# Completing a square for each off-diagonal term: 4 electrons in 4 orbitals of BeAs⁺ at 1.80 Å

BeAs⁺, with its nuclei 1.80 Å apart along z. We keep 4 electrons in 4 localized ROHF/def2-SVP orbitals of the triplet, and freeze the other 32. Filled in the mean field: 1 = σ(Be–As). Half filled: 2 = πx(Be–As), 3 = πy(Be–As). Empty: 4 = σ*(Be–As). Only the repulsion integrals that round to at least 30 millihartree in size are kept, and the mean field of the others is included in h.

H = Σ h_pq E_pq + ½ Σ (pq|rs) (E_pq E_rs − δ_qr E_ps), where E_pq = a†_p↑ a_q↑ + a†_p↓ a_q↓. It is defined by these rounded integrals, in units of 10 millihartree, with h_pq = h_qp and (pq|rs) = (qp|rs) = (rs|pq). Any others are zero.
h11 = −212, h22 = −162, h33 = −162, h44 = −119, h14 = 7
(11|11) = 52, (11|22) = 38, (11|33) = 38, (11|44) = 39, (22|22) = 37, (22|33) = 33, (22|44) = 33, (33|33) = 37, (33|44) = 33, (44|44) = 34
(12|12) = 6, (13|13) = 6, (14|14) = 6
(22|14) = −3, (33|14) = −3

Proved bounds are rounded outwards, the gaps between them come from the printed numbers, and a number after “at most” is rounded up. Means, estimates and other approximate numbers below are rounded one at a time, so a list of them can miss its exact total in the last digit, and one that shows as zero may just be small. The bounds and gains that are used to compare choices come from unrounded coefficients, so a proof with rounded ones can differ from them. Choices that are combined are tuned again together, so their gains do not simply add.

The aim is to bound the lowest energy E with three up and one down electron from below, by using the Cauchy–Schwarz inequality to trade every term that moves electrons for terms that only count them.

## A trial state

H is small enough to diagonalize numerically, so we use the ground state and its energy to choose a short trial state, allowing up to nine configurations and 30 determinants in all. For an upper bound, mix these configurations, where |2↑↑0⟩ means a†_1↑ a†_1↓ a†_2↑ a†_3↑ acting on the vacuum, and so on:
φ1 = |2↑↑0⟩
φ2 = |0↑↑2⟩
The determinant |2↑↑0⟩ has the energy −2·212 − 162 − 162 + 52 + 2·38 + 2·38 + 33 − 6 − 6 = −523. By the Slater–Condon rules, the lower triangle of ⟨φi|H + 523|φj⟩ is
φ1: 0
φ2: 6, 160
Take ψ = 50 φ1 − 2 φ2. Then ⟨ψ|H + 523|ψ⟩ = −560 and ⟨ψ|ψ⟩ = 2504, so E ≤ −523 − 560/2504 ≤ −523.22.

## The terms to pay for

Write a1 = a_1↑ and b1 = a_1↓, x1 = a1†a1 and y1 = b1†b1 for their occupations, x1′ = 1 − x1, and so on. Let D be the part of H that is diagonal in these occupations. Measured from −523, D has the values
|2↑↑0⟩ 0, |↑2↑0⟩ 30, |↑↑20⟩ 30, |2↑0↑⟩ 45, |20↑↑⟩ 45, |↑↓↑↑⟩ 70, |↑↑↓↑⟩ 70, |↑↑↑↓⟩ 70, |↑20↑⟩ 74, |↑02↑⟩ 74, |↓↑↑↑⟩ 82, |↑↑02⟩ 115, |↑0↑2⟩ 115, |02↑↑⟩ 120, |0↑2↑⟩ 120, |0↑↑2⟩ 160

The amplitude of a single hop can depend on the other occupations. Wherever the hop can act, we can rewrite it by using x + x′ = 1 and the fixed numbers of electrons: the x′ add up to 1 and the y add up to 1. We choose the form whose pieces will be cheapest, which usually means factors that are rarely 1 in ψ:
a4†a1: 7 − 3 x2 − 3 y2 − 3 x3 − 3 y3 becomes y1 − 2 y2 − 2 y3 + y4
b4†b1: 7 − 3 x2 − 3 y2 − 3 x3 − 3 y3 becomes x1′ + 4 x2′ + 4 x3′ + x4′

The rest of H is then Σ t (X + X†), with these terms.

| term | X | t | 2t ⟨X⟩ in ψ |
| --- | --- | --- | --- |
| 1 | a1†b2†b1a2 | 6 | 0.00 |
| 2 | a1†b3†b1a3 | 6 | 0.00 |
| 3 | a1†b4†b1a4 | 6 | 0.00 |
| 4 | a2†b2†b1a1 | 6 | 0.00 |
| 5 | a3†b3†b1a1 | 6 | 0.00 |
| 6 | a4†b4†b1a1 | 6 | −0.48 |
| 7 | y1a4†a1 | 1 | 0.00 |
| 8 | y2a4†a1 | −2 | 0.00 |
| 9 | y3a4†a1 | −2 | 0.00 |
| 10 | y4a4†a1 | 1 | 0.00 |
| 11 | x1′b4†b1 | 1 | 0.00 |
| 12 | x2′b4†b1 | 4 | 0.00 |
| 13 | x3′b4†b1 | 4 | 0.00 |
| 14 | x4′b4†b1 | 1 | 0.00 |

## Choosing how to factor each term

If X = ±A†B, and α and β are positive with αβ ≥ t², then
α A†A + β B†B + t (X + X†) = (αA ± tB)†(αA ± tB)/α + (β − t²/α) B†B ≥ 0.
So the term can be traded for −α A†A − β B†B, which is diagonal. In a state where these two have the means p and q, the best ratio is α/β = q/p, and the trade costs 2|t| √(pq). We want the factoring with the smallest pq, among those with at most two fermion operators in each factor. To estimate p and q, use ψ, adding 0.001 to the probability of every determinant, without normalizing again, so that none is free.

Term 1, a1†b2†b1a2:
(b2a1)†(b1a2): ⟨x1y2⟩ ≈ 0.003 and ⟨x2y1⟩ ≈ 1.001, which costs about 0.66
−(b1†a1)†(b2†a2): ⟨x1y1′⟩ ≈ 0.009 and ⟨x2y2′⟩ ≈ 1.009, which costs about 1.14
(a2†a1)†(b2†b1): ⟨x1x2′⟩ ≈ 0.004 and ⟨y1y2′⟩ ≈ 1.002, which costs about 0.76
(b1†b2)†(a1†a2): ⟨y1′y2⟩ ≈ 0.004 and ⟨x1′x2⟩ ≈ 0.006, which costs about 0.06
−(a2†b2)†(a1†b1): ⟨x2′y2⟩ ≈ 0.001 and ⟨x1′y1⟩ ≈ 0.001, which costs about 0.01
(a2†b1†)†(a1†b2†): ⟨x2′y1′⟩ ≈ 0.0030 and ⟨x1′y2′⟩ ≈ 0.0046, which costs about 0.04
Take −(a2†b2)†(a1†b1).

Term 6, a4†b4†b1a1:
(b4a4)†(b1a1): ⟨x4y4⟩ ≈ 0.0046 and ⟨x1y1⟩ ≈ 1.0014, which costs about 0.81
−(b1†a4)†(b4†a1): ⟨x4y1′⟩ ≈ 0.0106 and ⟨x1y4′⟩ ≈ 1.0074, which costs about 1.24
(a1†a4)†(b4†b1): ⟨x1′x4⟩ ≈ 0.0056 and ⟨y1y4′⟩ ≈ 1.0024, which costs about 0.90
(b1†b4)†(a4†a1): ⟨y1′y4⟩ ≈ 0.0056 and ⟨x1x4′⟩ ≈ 1.0024, which costs about 0.90
−(a1†b4)†(a4†b1): ⟨x1′y4⟩ ≈ 0.0026 and ⟨x4′y1⟩ ≈ 0.9994, which costs about 0.61
(a1†b1†)†(a4†b4†): ⟨x1′y1′⟩ ≈ 0.0046 and ⟨x4′y4′⟩ ≈ 1.0014, which costs about 0.81
Take −(a1†b4)†(a4†b1).

Term 7, y1a4†a1:
(b1a4)†(b1a1): ⟨x4y1⟩ ≈ 0.003 and ⟨x1y1⟩ ≈ 1.001, which costs about 0.11
−(a1†b1)†(a4†b1): ⟨x1′y1⟩ ≈ 0.001 and ⟨x4′y1⟩ ≈ 0.999, which costs about 0.06
(y1)†(a4†a1): ⟨y1⟩ ≈ 1.002 and ⟨x1x4′⟩ ≈ 1.002, which costs about 2.00
(a1†a4)†(y1): ⟨x1′x4⟩ ≈ 0.0056 and ⟨y1⟩ ≈ 1.0024, which costs about 0.15
Take −(a1†b1)†(a4†b1).

Term 12, x2′b4†b1:
(a2†b4)†(a2†b1): ⟨x2′y4⟩ ≈ 0.001 and ⟨x2′y1⟩ ≈ 0.001, which costs about 0.01
−(a2†b1†)†(a2†b4†): ⟨x2′y1′⟩ ≈ 0.003 and ⟨x2′y4′⟩ ≈ 0.003, which costs about 0.02
(x2′)†(b4†b1): ⟨x2′⟩ ≈ 0.004 and ⟨y1y4′⟩ ≈ 1.002, which costs about 0.51
(b1†b4)†(x2′): ⟨y1′y4⟩ ≈ 0.006 and ⟨x2′⟩ ≈ 0.004, which costs about 0.04
Take (a2†b4)†(a2†b1).

## Balancing the squares

Factor the other terms by the same rule. The bound will be the lowest value of what is left of D, so no determinant may be lowered too far. Each proof is tuned with a small margin for rounding and a slight preference for small α and β, which can lower its bound a little. With the ratios that suit ψ, |2↑↑0⟩ would be left at about −0.4. Shifting the ratios numerically, to make the lowest value as high as possible, gives these.

| term | t | X | α A†A | β B†B | slack in ψ |
| --- | --- | --- | --- | --- | --- |
| 1 | 6 | −(a2†b2)†(a1†b1) | 9.17 x2′y2 | 3.93 x1′y1 | 0.00 |
| 2 | 6 | −(a3†b3)†(a1†b1) | 9.17 x3′y3 | 3.93 x1′y1 | 0.00 |
| 3 | 6 | −(a4†b4)†(a1†b1) | 5.7 x4′y4 | 6.32 x1′y1 | 0.00 |
| 4 | 6 | −(a1†b2)†(a2†b1) | 6 x1′y2 | 6 x2′y1 | 0.00 |
| 5 | 6 | −(a1†b3)†(a3†b1) | 6 x1′y3 | 6 x3′y1 | 0.00 |
| 6 | 6 | −(a1†b4)†(a4†b1) | 158 x1′y4 | 0.23 x4′y1 | 0.00 |
| 7 | 1 | −(a1†b1)†(a4†b1) | 65 x1′y1 | 0.02 x4′y1 | 0.02 |
| 8 | −2 | −(a1†b2)†(a4†b2) | 2 x1′y2 | 2 x4′y2 | 0.00 |
| 9 | −2 | −(a1†b3)†(a4†b3) | 2 x1′y3 | 2 x4′y3 | 0.00 |
| 10 | 1 | −(a1†b4)†(a4†b4) | 0.44 x1′y4 | 2.3 x4′y4 | 0.00 |
| 11 | 1 | (a1†b4)†(a1†b1) | 0.42 x1′y4 | 2.4 x1′y1 | 0.00 |
| 12 | 4 | (a2†b4)†(a2†b1) | 4 x2′y4 | 4 x2′y1 | 0.00 |
| 13 | 4 | (a3†b4)†(a3†b1) | 4 x3′y4 | 4 x3′y1 | 0.00 |
| 14 | 1 | (a4†b4)†(a4†b1) | 62 x4′y4 | 0.02 x4′y1 | 0.02 |

What is left of D is
|2↑↑0⟩ −0.27, |↑2↑0⟩ 28, |↑↑20⟩ 28, |2↑0↑⟩ 35, |20↑↑⟩ 35, |↑↓↑↑⟩ 60.83, |↑↑↓↑⟩ 60.83, |↑↑↑↓⟩ 0, |↑20↑⟩ 74, |↑02↑⟩ 74, |↓↑↑↑⟩ 0.42, |↑↑02⟩ 111, |↑0↑2⟩ 111, |02↑↑⟩ 112, |0↑2↑⟩ 112, |0↑↑2⟩ 1.14
Its lowest value gives E ≥ −523 − 0.27 = −523.27. That is at most 0.05 below the upper bound. The slacks in the table account for 0.04, and determinants that are left above the lowest for 0.00. Rounding accounts for the remaining 0.01.

We also scan for better squares, and try four candidates, but none raises the bound by as much as 0.01 (computed, not proved).

## Result

So −523.27 ≤ E ≤ −523.22 is proved for this Hamiltonian. The window is 0.05 wide (about 0.50 millihartree), against the 0.22 by which the upper bound lies below the lowest determinant. Diagonalizing in floating point gives E ≈ −523.25, which isn't part of the proof.

# The same method for one Be–As σ bond and two unpaired electrons of BeAs⁺ at 2.30 Å

BeAs⁺, with its nuclei 2.30 Å apart along z. We keep 4 electrons in 4 localized ROHF/def2-SVP orbitals of the triplet, and freeze the other 32. Filled in the mean field: 1 = σ(Be–As). Half filled: 2 = px(As), 3 = py(As). Empty: 4 = σ*(Be–As). Only the repulsion integrals that round to at least 30 millihartree in size are kept, and the mean field of the others is included in h.

H = Σ h_pq E_pq + ½ Σ (pq|rs) (E_pq E_rs − δ_qr E_ps), where E_pq = a†_p↑ a_q↑ + a†_p↓ a_q↓. It is defined by these rounded integrals, in units of 10 millihartree, with h_pq = h_qp and (pq|rs) = (qp|rs) = (rs|pq). Any others are zero.
h11 = −171, h22 = −150, h33 = −150, h44 = −128, h14 = 12
(11|11) = 41, (11|22) = 30, (11|33) = 30, (11|44) = 35, (22|22) = 38, (22|33) = 34, (22|44) = 32, (33|33) = 38, (33|44) = 32, (44|44) = 35
(14|14) = 8
(22|14) = −6, (33|14) = −6, (44|14) = −3

The aim is to bound the lowest energy E with three up and one down electron from below, by using the Cauchy–Schwarz inequality to trade every term that moves electrons for terms that only count them.

## A trial state

H is small enough to diagonalize numerically, so we use the ground state and its energy to choose a short trial state, allowing up to nine configurations and 30 determinants in all. For an upper bound, mix these configurations, where |2↑↑0⟩ means a†_1↑ a†_1↓ a†_2↑ a†_3↑ acting on the vacuum, and so on:
φ1 = |2↑↑0⟩
φ2 = |0↑↑2⟩
The determinant |2↑↑0⟩ has the energy −2·171 − 150 − 150 + 41 + 2·30 + 2·30 + 34 = −447. By the Slater–Condon rules, the lower triangle of ⟨φi|H + 447|φj⟩ is
φ1: 0
φ2: 8, 88
Take ψ = 10 φ1 − φ2. Then ⟨ψ|H + 447|ψ⟩ = −72 and ⟨ψ|ψ⟩ = 101, so E ≤ −447 − 72/101 ≤ −447.71.

## The terms to pay for

Measured from −447, D has the values
|2↑↑0⟩ 0, |↑2↑0⟩ 22, |↑↑20⟩ 22, |2↑0↑⟩ 22, |20↑↑⟩ 22, |↑↓↑↑⟩ 33, |↑↑↓↑⟩ 33, |↑20↑⟩ 37, |↑02↑⟩ 37, |↓↑↑↑⟩ 41, |↑↑↑↓⟩ 41, |↑↑02⟩ 61, |↑0↑2⟩ 61, |02↑↑⟩ 71, |0↑2↑⟩ 71, |0↑↑2⟩ 88

The amplitude of a single hop can depend on the other occupations. Wherever the hop can act, we can rewrite it by using x + x′ = 1 and the fixed numbers of electrons: the x′ add up to 1 and the y add up to 1. We choose the form whose pieces will be cheapest, which usually means factors that are rarely 1 in ψ:
a4†a1: 12 − 6 x2 − 6 y2 − 6 x3 − 6 y3 − 3 y4 becomes −6 y2 − 6 y3 − 3 y4
b4†b1: 12 − 6 x2 − 6 y2 − 6 x3 − 6 y3 − 3 x4 becomes −3 x1′ + 3 x2′ + 3 x3′

The rest of H is then Σ t (X + X†), with these terms.

| term | X | t | 2t ⟨X⟩ in ψ |
| --- | --- | --- | --- |
| 1 | a1†b4†b1a4 | 8 | 0.00 |
| 2 | a4†b4†b1a1 | 8 | −1.58 |
| 3 | y2a4†a1 | −6 | 0.00 |
| 4 | y3a4†a1 | −6 | 0.00 |
| 5 | y4a4†a1 | −3 | 0.00 |
| 6 | x1′b4†b1 | −3 | 0.00 |
| 7 | x2′b4†b1 | 3 | 0.00 |
| 8 | x3′b4†b1 | 3 | 0.00 |

## Choosing how to factor each term

Term 1, a1†b4†b1a4:
(b4a1)†(b1a4): ⟨x1y4⟩ ≈ 0.003 and ⟨x4y1⟩ ≈ 0.003, which costs about 0.05
−(b1†a1)†(b4†a4): ⟨x1y1′⟩ ≈ 0.009 and ⟨x4y4′⟩ ≈ 0.009, which costs about 0.14
(a4†a1)†(b4†b1): ⟨x1x4′⟩ ≈ 0.9941 and ⟨y1y4′⟩ ≈ 0.9941, which costs about 15.91
(b1†b4)†(a1†a4): ⟨y1′y4⟩ ≈ 0.014 and ⟨x1′x4⟩ ≈ 0.014, which costs about 0.22
−(a4†b4)†(a1†b1): ⟨x4′y4⟩ ≈ 0.001 and ⟨x1′y1⟩ ≈ 0.001, which costs about 0.02
(a4†b1†)†(a1†b4†): ⟨x4′y1′⟩ ≈ 0.003 and ⟨x1′y4′⟩ ≈ 0.003, which costs about 0.05
Take −(a4†b4)†(a1†b1).

Term 2, a4†b4†b1a1:
(b4a4)†(b1a1): ⟨x4y4⟩ ≈ 0.0129 and ⟨x1y1⟩ ≈ 0.9931, which costs about 1.81
−(b1†a4)†(b4†a1): ⟨x4y1′⟩ ≈ 0.019 and ⟨x1y4′⟩ ≈ 0.999, which costs about 2.20
(a1†a4)†(b4†b1): ⟨x1′x4⟩ ≈ 0.0139 and ⟨y1y4′⟩ ≈ 0.9941, which costs about 1.88
(b1†b4)†(a4†a1): ⟨y1′y4⟩ ≈ 0.0139 and ⟨x1x4′⟩ ≈ 0.9941, which costs about 1.88
−(a1†b4)†(a4†b1): ⟨x1′y4⟩ ≈ 0.0109 and ⟨x4′y1⟩ ≈ 0.9911, which costs about 1.66
(a1†b1†)†(a4†b4†): ⟨x1′y1′⟩ ≈ 0.0129 and ⟨x4′y4′⟩ ≈ 0.9931, which costs about 1.81
Take −(a1†b4)†(a4†b1).

Term 3, y2a4†a1:
(b2a4)†(b2a1): ⟨x4y2⟩ ≈ 0.003 and ⟨x1y2⟩ ≈ 0.003, which costs about 0.04
−(a1†b2)†(a4†b2): ⟨x1′y2⟩ ≈ 0.001 and ⟨x4′y2⟩ ≈ 0.001, which costs about 0.01
(y2)†(a4†a1): ⟨y2⟩ ≈ 0.004 and ⟨x1x4′⟩ ≈ 0.994, which costs about 0.76
(a1†a4)†(y2): ⟨x1′x4⟩ ≈ 0.014 and ⟨y2⟩ ≈ 0.004, which costs about 0.09
Take −(a1†b2)†(a4†b2).

Term 5, y4a4†a1:
(b4a4)†(b4a1): ⟨x4y4⟩ ≈ 0.013 and ⟨x1y4⟩ ≈ 0.003, which costs about 0.04
−(a1†b4)†(a4†b4): ⟨x1′y4⟩ ≈ 0.011 and ⟨x4′y4⟩ ≈ 0.001, which costs about 0.02
(y4)†(a4†a1): ⟨y4⟩ ≈ 0.014 and ⟨x1x4′⟩ ≈ 0.994, which costs about 0.71
(a1†a4)†(y4): ⟨x1′x4⟩ ≈ 0.014 and ⟨y4⟩ ≈ 0.014, which costs about 0.08
Take −(a1†b4)†(a4†b4).

## Balancing the squares

Factor the other terms by the same rule. With the ratios that suit ψ, |2↑↑0⟩ would be left at about −0.8. Shifting the ratios numerically, to make the lowest value as high as possible, gives these.

| term | t | X | α A†A | β B†B | slack in ψ |
| --- | --- | --- | --- | --- | --- |
| 1 | 8 | −(a4†b4)†(a1†b1) | 8 x4′y4 | 8 x1′y1 | 0.00 |
| 2 | 8 | −(a1†b4)†(a4†b1) | 87 x1′y4 | 0.74 x4′y1 | 0.01 |
| 3 | −6 | −(a1†b2)†(a4†b2) | 6 x1′y2 | 6 x4′y2 | 0.00 |
| 4 | −6 | −(a1†b3)†(a4†b3) | 6 x1′y3 | 6 x4′y3 | 0.00 |
| 5 | −3 | −(a1†b4)†(a4†b4) | 0.34 x1′y4 | 27 x4′y4 | 0.00 |
| 6 | −3 | (a1†b4)†(a1†b1) | 0.34 x1′y4 | 27 x1′y1 | 0.00 |
| 7 | 3 | (a2†b4)†(a2†b1) | 3 x2′y4 | 3 x2′y1 | 0.00 |
| 8 | 3 | (a3†b4)†(a3†b1) | 3 x3′y4 | 3 x3′y1 | 0.00 |

What is left of D is
|2↑↑0⟩ −0.74, |↑2↑0⟩ 16, |↑↑20⟩ 16, |2↑0↑⟩ 19, |20↑↑⟩ 19, |↑↓↑↑⟩ 33, |↑↑↓↑⟩ 33, |↑20↑⟩ 37, |↑02↑⟩ 37, |↓↑↑↑⟩ 6, |↑↑↑↓⟩ 6, |↑↑02⟩ 58, |↑0↑2⟩ 58, |02↑↑⟩ 65, |0↑2↑⟩ 65, |0↑↑2⟩ 0.32
Its lowest value gives E ≥ −447 − 0.74 = −447.74. That is at most 0.03 below the upper bound. The slacks in the table account for 0.01, and determinants that are left above the lowest for 0.01. Rounding accounts for the remaining 0.01.

We also scan for better squares, and try two candidates, but none raises the bound by as much as 0.01 (computed, not proved).

## Result

So −447.74 ≤ E ≤ −447.71 is proved for this Hamiltonian. The window is 0.03 wide (about 0.30 millihartree), against the 0.71 by which the upper bound lies below the lowest determinant. Diagonalizing in floating point gives E ≈ −447.72, which isn't part of the proof.

# The same method for one Be–As σ bond and two unpaired electrons of BeAs⁺ at 3.75 Å

BeAs⁺, with its nuclei 3.75 Å apart along z. We keep 4 electrons in 4 localized ROHF/def2-SVP orbitals of the triplet, and freeze the other 32. Filled in the mean field: 1 = σ(Be–As). Half filled: 2 = px(As), 3 = py(As). Empty: 4 = σ*(Be–As). Only the repulsion integrals that round to at least 30 millihartree in size are kept, and the mean field of the others is included in h.

H = Σ h_pq E_pq + ½ Σ (pq|rs) (E_pq E_rs − δ_qr E_ps), where E_pq = a†_p↑ a_q↑ + a†_p↓ a_q↓. It is defined by these rounded integrals, in units of 10 millihartree, with h_pq = h_qp and (pq|rs) = (qp|rs) = (rs|pq). Any others are zero.
h11 = −115, h22 = −131, h33 = −131, h44 = −127, h14 = 10
(11|11) = 31, (11|22) = 18, (11|33) = 18, (11|44) = 22, (22|22) = 41, (22|33) = 36, (22|44) = 33, (33|33) = 41, (33|44) = 33, (44|44) = 34
(14|14) = 6
(11|14) = 5, (22|14) = −7, (33|14) = −7, (44|14) = −6

The aim is to bound the lowest energy E with three up and one down electron from below, by using the Cauchy–Schwarz inequality to trade every term that moves electrons for terms that only count them.

## A trial state

H is small enough to diagonalize numerically, so we use the ground state and its energy to choose a short trial state, allowing up to nine configurations and 30 determinants in all. For an upper bound, mix these configurations, where |2↑↑0⟩ means a†_1↑ a†_1↓ a†_2↑ a†_3↑ acting on the vacuum, and so on:
φ1 = |2↑↑0⟩
φ2 = |0↑↑2⟩
φ3 = |↑↑↑↓⟩ − |↓↑↑↑⟩
The determinant |2↑↑0⟩ has the energy −2·115 − 131 − 131 + 31 + 2·18 + 2·18 + 36 = −353. By the Slater–Condon rules, the lower triangle of ⟨φi|H + 353|φj⟩ is
φ1: 0
φ2: 6, 39
φ3: 2, −20, 30
Take ψ = 20 φ1 − 5 φ2 − 4 φ3. Then ⟨ψ|H + 353|ψ⟩ = −865 and ⟨ψ|ψ⟩ = 457, so E ≤ −353 − 865/457 ≤ −354.89.

## The terms to pay for

Measured from −353, D has the values
|2↑↑0⟩ 0, |2↑0↑⟩ 3, |20↑↑⟩ 3, |↑↓↑↑⟩ 3, |↑↑↓↑⟩ 3, |↑20↑⟩ 8, |↑02↑⟩ 8, |↓↑↑↑⟩ 9, |↑↑↑↓⟩ 9, |↑↑02⟩ 9, |↑0↑2⟩ 9, |↑2↑0⟩ 12, |↑↑20⟩ 12, |0↑↑2⟩ 39, |02↑↑⟩ 45, |0↑2↑⟩ 45

The amplitude of a single hop can depend on the other occupations. Wherever the hop can act, we can rewrite it by using x + x′ = 1 and the fixed numbers of electrons: the x′ add up to 1 and the y add up to 1. We choose the form whose pieces will be cheapest, which usually means factors that are rarely 1 in ψ:
a4†a1: 10 + 5 y1 − 7 x2 − 7 y2 − 7 x3 − 7 y3 − 6 y4 becomes y1 − 11 y2 − 11 y3 − 10 y4
b4†b1: 10 + 5 x1 − 7 x2 − 7 y2 − 7 x3 − 7 y3 − 6 x4 becomes −10 x1′ + 2 x2′ + 2 x3′ + x4′

The rest of H is then Σ t (X + X†), with these terms.

| term | X | t | 2t ⟨X⟩ in ψ |
| --- | --- | --- | --- |
| 1 | a1†b4†b1a4 | 6 | 0.42 |
| 2 | a4†b4†b1a1 | 6 | −2.63 |
| 3 | y1a4†a1 | 1 | −0.35 |
| 4 | y2a4†a1 | −11 | 0.00 |
| 5 | y3a4†a1 | −11 | 0.00 |
| 6 | y4a4†a1 | −10 | −0.88 |
| 7 | x1′b4†b1 | −10 | −0.88 |
| 8 | x2′b4†b1 | 2 | 0.00 |
| 9 | x3′b4†b1 | 2 | 0.00 |
| 10 | x4′b4†b1 | 1 | −0.35 |

## Choosing how to factor each term

Term 1, a1†b4†b1a4:
(b4a1)†(b1a4): ⟨x1y4⟩ ≈ 0.038 and ⟨x4y1⟩ ≈ 0.038, which costs about 0.46
−(b1†a1)†(b4†a4): ⟨x1y1′⟩ ≈ 0.044 and ⟨x4y4′⟩ ≈ 0.044, which costs about 0.53
(a4†a1)†(b4†b1): ⟨x1x4′⟩ ≈ 0.914 and ⟨y1y4′⟩ ≈ 0.914, which costs about 10.97
(b1†b4)†(a1†a4): ⟨y1′y4⟩ ≈ 0.0937 and ⟨x1′x4⟩ ≈ 0.0937, which costs about 1.12
−(a4†b4)†(a1†b1): ⟨x4′y4⟩ ≈ 0.036 and ⟨x1′y1⟩ ≈ 0.036, which costs about 0.43
(a4†b1†)†(a1†b4†): ⟨x4′y1′⟩ ≈ 0.038 and ⟨x1′y4′⟩ ≈ 0.038, which costs about 0.46
Take −(a4†b4)†(a1†b1).

Term 2, a4†b4†b1a1:
(b4a4)†(b1a1): ⟨x4y4⟩ ≈ 0.0577 and ⟨x1y1⟩ ≈ 0.8783, which costs about 2.70
−(b1†a4)†(b4†a1): ⟨x4y1′⟩ ≈ 0.064 and ⟨x1y4′⟩ ≈ 0.884, which costs about 2.85
(a1†a4)†(b4†b1): ⟨x1′x4⟩ ≈ 0.0937 and ⟨y1y4′⟩ ≈ 0.9143, which costs about 3.51
(b1†b4)†(a4†a1): ⟨y1′y4⟩ ≈ 0.0937 and ⟨x1x4′⟩ ≈ 0.9143, which costs about 3.51
−(a1†b4)†(a4†b1): ⟨x1′y4⟩ ≈ 0.0557 and ⟨x4′y1⟩ ≈ 0.8763, which costs about 2.65
(a1†b1†)†(a4†b4†): ⟨x1′y1′⟩ ≈ 0.0577 and ⟨x4′y4′⟩ ≈ 0.8783, which costs about 2.70
Take −(a1†b4)†(a4†b1).

Term 4, y2a4†a1:
(b2a4)†(b2a1): ⟨x4y2⟩ ≈ 0.003 and ⟨x1y2⟩ ≈ 0.003, which costs about 0.07
−(a1†b2)†(a4†b2): ⟨x1′y2⟩ ≈ 0.001 and ⟨x4′y2⟩ ≈ 0.001, which costs about 0.02
(y2)†(a4†a1): ⟨y2⟩ ≈ 0.004 and ⟨x1x4′⟩ ≈ 0.914, which costs about 1.33
(a1†a4)†(y2): ⟨x1′x4⟩ ≈ 0.094 and ⟨y2⟩ ≈ 0.004, which costs about 0.43
Take −(a1†b2)†(a4†b2).

Term 6, y4a4†a1:
(b4a4)†(b4a1): ⟨x4y4⟩ ≈ 0.058 and ⟨x1y4⟩ ≈ 0.038, which costs about 0.94
−(a1†b4)†(a4†b4): ⟨x1′y4⟩ ≈ 0.056 and ⟨x4′y4⟩ ≈ 0.036, which costs about 0.90
(y4)†(a4†a1): ⟨y4⟩ ≈ 0.0937 and ⟨x1x4′⟩ ≈ 0.9143, which costs about 5.85
(a1†a4)†(y4): ⟨x1′x4⟩ ≈ 0.0937 and ⟨y4⟩ ≈ 0.0937, which costs about 1.87
Take −(a1†b4)†(a4†b4).

## Balancing the squares

Factor the other terms by the same rule. With the ratios that suit ψ, |↓↑↑↑⟩ would be left at about −14.4. Shifting the ratios numerically, to make the lowest value as high as possible, gives these.

| term | t | X | α A†A | β B†B | slack in ψ |
| --- | --- | --- | --- | --- | --- |
| 1 | 6 | −(a4†b4)†(a1†b1) | 6 x4′y4 | 6 x1′y1 | 0.84 |
| 2 | 6 | −(a1†b4)†(a4†b1) | 11.9 x1′y4 | 3.03 x4′y1 | 0.68 |
| 3 | 1 | −(a1†b1)†(a4†b1) | 1.2 x1′y1 | 0.84 x4′y1 | 0.43 |
| 4 | −11 | −(a1†b2)†(a4†b2) | 11 x1′y2 | 11 x4′y2 | 0.00 |
| 5 | −11 | −(a1†b3)†(a4†b3) | 11 x1′y3 | 11 x4′y3 | 0.00 |
| 6 | −10 | −(a1†b4)†(a4†b4) | 15.7 x1′y4 | 6.37 x4′y4 | 0.21 |
| 7 | −10 | (a1†b4)†(a1†b1) | 15.7 x1′y4 | 6.37 x1′y1 | 0.21 |
| 8 | 2 | (a2†b4)†(a2†b1) | 2 x2′y4 | 2 x2′y1 | 0.00 |
| 9 | 2 | (a3†b4)†(a3†b1) | 2 x3′y4 | 2 x3′y1 | 0.00 |
| 10 | 1 | (a4†b4)†(a4†b1) | 1.2 x4′y4 | 0.84 x4′y1 | 0.43 |

What is left of D is
|2↑↑0⟩ −4.71, |2↑0↑⟩ 1, |20↑↑⟩ 1, |↑↓↑↑⟩ 3, |↑↑↓↑⟩ 3, |↑20↑⟩ 8, |↑02↑⟩ 8, |↓↑↑↑⟩ −4.57, |↑↑↑↓⟩ −4.57, |↑↑02⟩ 7, |↑0↑2⟩ 7, |↑2↑0⟩ 1, |↑↑20⟩ 1, |0↑↑2⟩ −4.3, |02↑↑⟩ 34, |0↑2↑⟩ 34
Its lowest value gives E ≥ −353 − 4.71 = −357.71. That is at most 2.82 below the upper bound. The slacks in the table account for 2.80, and determinants that are left above the lowest for 0.03. Rounding accounts for the remaining −0.01.

## Looking for better squares

No ratios can do much better with these squares, because they can't rule out a mixture of determinants with about these probabilities, in which the terms lower the energy by as much as the squares allow:
|2↑↑0⟩ 0.399, |↓↑↑↑⟩ 0.250, |↑↑↑↓⟩ 0.250, |0↑↑2⟩ 0.100
These are rounded, and any under 0.000001 are left out, so they may not add up to exactly 1.

A new square can help only if it rules that mixture out.
- Another factoring can help only if its pq is smaller for the mixture.
- Putting 1 = a†a + aa† between A† and B, for any spin orbital, gives factors with one more fermion operator, which lower fewer determinants.
- A square of two products lets its term lower the energy, whatever its sign in ψ. If the term doesn't really lower the energy, add a third product that cancels the other two on ψ. Its cross terms change other terms' coefficients.

For each term, we scan all the other factorings, and all the ways to insert 1 just once in its present factoring, to find which cost least for the mixture. We also scan the terms' factors for a third product that cancels well. The candidates are the most promising few of each kind, judged by their costs and by the terms' signs in ψ.

With the best unrounded ratios, the squares so far give about −357.59. Here are the candidates that the scan picks, with costs from the unrounded probabilities, and each with the rise from that when all the ratios are balanced again (computed, not proved).
1. Factor some of term 1 as (b4a1)†(b1a4). Its cost for the mixture goes from 3.00 to 3.00. Rise: 0.00.
2. Square a4†b4 − a1†b1 + 1.6 a1†b4 for term 1. That term's full cost for the mixture is 3.00, and it contributes 0.42 in ψ. Rise: 2.69.
3. Factor some of term 2 as (b4a4)†(b1a1). Its cost for the mixture goes from 2.40 to 2.40. Rise: 0.00.
4. Square a1†b4 + a4†b4 − 0.25 a1†b1 for term 6. That term's full cost for the mixture is 3.17, and it contributes −0.88 in ψ. Rise: 0.91.
5. Square a1†b4 − a1†b1 − 0.05 a4†b1 for term 7. That term's full cost for the mixture is 3.17, and it contributes −0.88 in ψ. Rise: 0.00.
We add them in turn, largest rise first, and keep up to four that each gain more than 0.03 plus 6% of the gap to the upper bound, both alone and on top of those already kept. If together they close less than 15% of that gap, we keep none.
Take candidate 2, for a bound of about −354.90.

We scan again, and try four candidates, but none raises the bound by as much as 0.01 (computed, not proved).

## The improved proof

With |A|² = A†A, subtract
6|a4†b4 − a1†b1 + 1.6 a1†b4|², which takes 6 x4′y4 + 6 x1′y1 + 15.36 x1′y4 from D
That leaves t = 0 for term 1, t = −0.4 for term 6 and t = −0.4 for term 7.

| term | t | X | α A†A | β B†B | slack in ψ |
| --- | --- | --- | --- | --- | --- |
| 2 | 6 | −(a1†b4)†(a4†b1) | 24.6 x1′y4 | 1.47 x4′y1 | 0.01 |
| 3 | 1 | −(a1†b1)†(a4†b1) | 4.4 x1′y1 | 0.23 x4′y1 | 0.01 |
| 4 | −11 | −(a1†b2)†(a4†b2) | 11 x1′y2 | 11 x4′y2 | 0.00 |
| 5 | −11 | −(a1†b3)†(a4†b3) | 11 x1′y3 | 11 x4′y3 | 0.00 |
| 6 | −0.4 | −(a1†b4)†(a4†b4) | 0.38 x1′y4 | 0.43 x4′y4 | 0.00 |
| 7 | −0.4 | (a1†b4)†(a1†b1) | 0.38 x1′y4 | 0.43 x1′y1 | 0.00 |
| 8 | 2 | (a2†b4)†(a2†b1) | 2 x2′y4 | 2 x2′y1 | 0.00 |
| 9 | 2 | (a3†b4)†(a3†b1) | 2 x3′y4 | 2 x3′y1 | 0.00 |
| 10 | 1 | (a4†b4)†(a4†b1) | 4.4 x4′y4 | 0.23 x4′y1 | 0.01 |

What is left of D is
|2↑↑0⟩ −1.93, |2↑0↑⟩ 1, |20↑↑⟩ 1, |↑↓↑↑⟩ 3, |↑↑↓↑⟩ 3, |↑20↑⟩ 8, |↑02↑⟩ 8, |↓↑↑↑⟩ −1.83, |↑↑↑↓⟩ −1.83, |↑↑02⟩ 7, |↑0↑2⟩ 7, |↑2↑0⟩ 1, |↑↑20⟩ 1, |0↑↑2⟩ −1.72, |02↑↑⟩ 34, |0↑2↑⟩ 34
Its lowest value gives E ≥ −353 − 1.93 = −354.93. That is at most 0.04 below the upper bound. The slacks in the table account for 0.03, the squares of three products for 0.00, and determinants that are left above the lowest for 0.02. Rounding accounts for the remaining −0.01.

## Result

So −354.93 ≤ E ≤ −354.89 is proved for this Hamiltonian. The window is 0.04 wide (about 0.40 millihartree), against the 1.89 by which the upper bound lies below the lowest determinant. Diagonalizing in floating point gives E ≈ −354.89, which isn't part of the proof.